Quantum free energy of three oscillators with biquadratic couplings at T = 1/2

With ħ and Boltzmann's constant 1, H = (p_x² + p_y² + p_z²)/2 + V on the whole of space, and V = (1/2)x² + y² + z² + (1/2)x²y² + (1/2)y²z² + (1/2)x²z². Bound F = −T ln Z, where Z = tr e^(−H/T).

Bounds are rounded outwards (lower ones down, upper ones up), and the gaps between them come from the printed numbers.

Take a Gaussian state centred at 0 with covariances [1/2, 0, 0; 0, 1/3, 0; 0, 0, 1/3] in position and [5/7, 0, 0; 0, 6/7, 0; 0, 0, 6/7] in momentum. By Wick, ⟨x²y²⟩ = 1/6, ⟨x²z²⟩ = 1/6, ⟨y²z²⟩ = 1/9, ⟨x²⟩ = 1/2, ⟨y²⟩ = 1/3 and ⟨z²⟩ = 1/3, so ⟨H⟩ = 17/14 + 1/12 + 1/12 + 1/18 + 1/4 + 1/3 + 1/3 = 593/252. The covariances' product has eigenvalues (n + ½)² = 2/7, 2/7, 5/14, and those Bose occupations give the entropy S = Σ[(n + 1)ln(n + 1) − n ln n] ≈ 0.6320. Any state has ⟨H⟩ − TS ≥ F (Gibbs–Bogoliubov), so F ≤ 2.0372.

Oscillator states |n,m,l⟩ of frequencies 4/3, 5/3 and 5/3 have ⟨H⟩ = (9/40)nm + (9/40)nl + (9/50)ml + (19/15)n + (1963/1200)m + (1963/1200)l + 1267/600, whose lowest values are 2.112, 3.378, 3.748, 3.748, 4.645, 5.239, 5.239. By Peierls's inequality their Boltzmann factors sum to at most Z, so all those with n, m, l ≤ 9 together give F ≤ 2.0331.

From below, V = (1/2)x² + y² + z² + P with P = (1/2)(xy)² + (1/2)(yz)² + (1/2)(xz)² ≥ 0. Dropping P lowers every level, and leaves a harmonic well with floor 0 and ω² = 1, 2, 2. The floor plus Σ T ln(2 sinh(ω/2T)), about 0.4273 + 0.6766 + 0.6766, gives F ≥ 1.7805.

Now keep P, and let Π project on the harmonic well's states of few quanta. The levels of ΠHΠ bound F from above. Replacing P by the smaller PΠ(ΠPΠ)⁻¹ΠP (Bazley–Fox) bounds it from below, and changes only finitely many harmonic levels, so the rest sum exactly. Gaps are relative to the estimated mean energy above V's minimum, Δ ≈ 2.34.
quanta | states | F ≥ | F ≤ | gap/Δ | time
1 | 4 | 1.984 | 2.092 | 4.6% | <0.01 s
2 | 10 | 2.009 | 2.049 | 1.7% | 0.01 s
3 | 20 | 2.019 | 2.032 | 0.56% | 0.02 s
4 | 35 | 2.0222 | 2.0261 | 0.17% | 0.03 s
6 | 84 | 2.02331 | 2.02396 | 0.028% | 0.08 s
8 | 165 | 2.02344 | 2.02355 | 0.0047% | 0.2 s
11 | 364 | 2.0234637 | 2.0234696 | 0.00025% | 0.9 s
14 | 680 | 2.0234648 | 2.0234654 | 2.6×10⁻⁵% | 3 s
With 20 states the first levels lie in [2.104, 2.110], [3.34, 3.37], [3.72, 3.74], [3.72, 3.74], [4.46, 4.81], [4.98, 5.47], [4.98, 5.58].

These are the bounds on F over a range of temperatures, with each simple method's parameters chosen anew.
T | harmonic: F ≥ | 680 states | Gaussian: F ≤ | Peierls: F ≤
1 | 0.898 | [1.357, 1.358] | 1.395 | 1.388
1/2 | 1.780 | [2.023, 2.024] | 2.038 | 2.034
1/4 | 1.907 | [2.102, 2.103] | 2.111 | 2.110
1/8 | 1.914 | [2.105, 2.106] | 2.111 | 2.112